Barta's bound for the XXZ model on a 16-site fragment of the body-centred cubic lattice

For 16 spins 1/2, H = Σ (SᵢˣSⱼˣ + SᵢʸSⱼʸ + 2 SᵢᶻSⱼᶻ) over 29 bonds: 1–3, 1–4, 1–5, 1–6, 2–4, 2–6, 2–7, 3–8, 3–10, 4–8, 4–9, 4–10, 4–11, 5–10, 6–10, 6–11, 6–12, 7–11, 7–12, 8–13, 8–14, 9–14, 9–15, 10–13, 10–14, 11–14, 11–15, 14–16, 15–16. Bound the lowest energy E with total Sᶻ = 0, and the step from E to the lowest energy with Sᶻ = 1.

Bounds are rounded outwards (lower ones down, upper ones up) unless marked “about”, and the stars' minima are rounded down. Errors and the step's range come from the printed bounds.

Rotating the sublattice {1,2,8…12,16} by π about z (Marshall) makes every exchange element −1/2, so E ≥ min Hψ/ψ for any ψ > 0 on the 12,870 configurations with 8 spins down. If a counts antiparallel bonds, ψ = 1 has Hψ/ψ = 14.5 − 1.5a. As a is at most 29 and averages 29×2×8×8/(16×15) = 232/15, −29 ≤ E ≤ −8.700.

Take ψ = tᵃ with t = 1.32. Exchanging an antiparallel bond's spins adds −½t^(the change in a) to the diagonal energy. The worst configuration at each a:
a | configurations | down spins of the worst | Hψ/ψ
29 | 2 | {3…7,13,14,15} | −14.5 − ½(2t⁻³ + 4t⁻⁴ + 4t⁻⁵ + 6t⁻⁶ + 5t⁻⁷ + 4t⁻⁸ + 3t⁻⁹ + t⁻¹⁰) ≥ −17.390
26 | 4 | {1,2,8…12,15} | −11.5 − ½(t³ + t⁻² + t⁻³ + 5t⁻⁴ + 5t⁻⁵ + 4t⁻⁶ + 5t⁻⁷ + 2t⁻⁸ + t⁻⁹ + t⁻¹⁰) ≥ −15.519
25 | 16 | {3…8,14,15} | −10.5 − ½(t⁴ + 5t⁻³ + 5t⁻⁴ + 4t⁻⁵ + 6t⁻⁶ + 3t⁻⁷ + t⁻⁸) ≥ −15.264
24 | 28 | {1,2,8,10,11,12,14,15} | −9.5 − ½(t² + t + 1 + t⁻¹ + 2t⁻² + 3t⁻³ + 6t⁻⁴ + 4t⁻⁵ + 3t⁻⁶ + 2t⁻⁷) ≥ −15.051
23 | 34 | {3…7,9,13,15} | −8.5 − ½(t⁶ + t + 2t⁻² + 2t⁻³ + 6t⁻⁴ + 5t⁻⁵ + 4t⁻⁶ + 2t⁻⁷) ≥ −14.947
22 | 92 | {2,3,5,6,7,13,14,15} | −7.5 − ½(t⁷ + t⁻¹ + 4t⁻² + 5t⁻³ + 5t⁻⁴ + 4t⁻⁵ + t⁻⁶ + t⁻⁷) ≥ −15.094
21 | 172 | {3…7,11,13,15} | −6.5 − ½(t⁸ + t + 1 + t⁻¹ + 2t⁻² + 3t⁻³ + 5t⁻⁴ + 5t⁻⁵ + 2t⁻⁶) ≥ −15.510
20 | 346 | {3,5,6,7,11,13,14,15} | −5.5 − ½(t⁹ + 2 + 2t⁻¹ + 4t⁻² + 6t⁻³ + 2t⁻⁴ + 3t⁻⁵) ≥ −16.497
19 | 600 | {3,5,6,7,10,13,14,15} | −4.5 − ½(t¹⁰ + 2 + 2t⁻¹ + 4t⁻² + 6t⁻³ + 4t⁻⁴) ≥ −17.399
18 | 986 | {3,5,6,7,9,10,14,15} | −3.5 − ½(t⁶ + t⁵ + t⁴ + 2t + 1 + 3t⁻¹ + 4t⁻² + 3t⁻³ + 2t⁻⁴) ≥ −14.753
17 | 1574 | {2,5,6,7,10,13,14,15} | −2.5 − ½(t⁶ + 2t⁵ + 2t² + t + 3t⁻¹ + 4t⁻² + 2t⁻³ + 2t⁻⁴) ≥ −14.604
16 | 2138 | {1,2,4,8,9,11,12,15} | −1.5 − ½(t¹⁰ + t³ + t² + 3 + 3t⁻¹ + 4t⁻² + 3t⁻³) ≥ −15.988
15 | 2346 | {5,6,7,10,11,13,14,15} | −0.5 − ½(t⁷ + t⁶ + t⁵ + 2t² + 2t + 4 + 4t⁻¹) ≥ −15.218
14 | 2100 | {1,2,3,4,8,9,12,15} | 0.5 − ½(t⁶ + 2t⁵ + t⁴ + t³ + 3t² + 2t + 2 + 2t⁻¹) ≥ −14.512
13 | 1298 | {1,2,4,7,8,9,11,15} | 1.5 − ½(t¹⁰ + 2t³ + 4t² + 2 + 4t⁻¹) ≥ −14.830
12 | 662 | {1,2,3,4,7,8,9,12} | 2.5 − ½(t⁶ + 2t⁵ + t⁴ + t³ + 5t² + 2t) ≥ −12.497
11 | 316 | {1,2,4,6,9,11,12,15} | 3.5 − ½(t⁷ + 2t⁶ + 2t⁴ + 2t³ + t² + 2 + t⁻¹) ≥ −12.868
10 | 98 | {1,2,4,6,7,9,11,15} | 4.5 − ½(3t⁶ + t⁵ + t⁴ + 2t³ + t² + 2t) ≥ −11.448
9 | 42 | {1,2,3,5,6,10,12,13} | 5.5 − ½(t⁸ + t⁷ + 2t⁴ + t³ + t² + 2t + 1) ≥ −9.477
8 | 16 | {1…5,8,10,13} | 6.5 − ½(t⁷ + 3t⁵ + 2t³ + t² + 1) ≥ −6.674
So E ≥ −17.399. Raising t worsens the row a = 19, and lowering it a = 29. Numerically, those values of a hold 0.85% and 76% of the true state's weight.

For comparison, a star of d bonds with Sᶻ = m has its lowest level at −Δ/4 − ½√((d+1)²/4 + (Δ² − 1)m²) if |m| ≤ (d − 1)/2, where Δ = 2 is the zz coupling. Its polarized states, at Δd/4, lie higher. H is the sum of the stars of 2, 3, 4, 5 and 6 bonds around {1,2,8…12,16}, with the minima −0.5 − ½√(1.5² + 3×0.5²), −0.5 − ½√(2² + 3×1²), −0.5 − ½√(2.5² + 3×1.5²), −0.5 − ½√(3² + 3×2²) and −0.5 − ½√(3.5² + 3×2.5²), so E ≥ −2×1.367 − 2×1.823 − 2×2.303 − 2.792 − 3.284 = −17.062.

The eigenvector certifies −15.80284 ≤ E ≤ −15.80283. Barta's and Rayleigh's bounds, each optimized, with parameters counted after symmetry and errors relative to that upper end:
  tᵃ (1 parameter): −17.391 (10%) and −15.073 (4.6%)
  a factor per bond (16 parameters, 0.3 s): −16.448 (4.1%) and −15.335 (3.0%)
  + pairs at distance 2 (42 parameters, 2 s): −15.999 (1.2%) and −15.646 (0.99%)
  + all pairs (56 parameters, 2 s): −15.951 (0.94%) and −15.705 (0.62%)
Rayleigh's best t is about 1.792, and at its unrounded value Barta's bound is about −183.5.

With 7 spins down, such functions give [−14.441, −13.895]. So by them alone the step lies between −14.441 + 15.705 = 1.264 and −13.895 + 15.951 = 2.056. That sector's eigenvector certifies [−13.96737, −13.96736], and the two eigenvectors narrow the difference to [1.83546, 1.83548].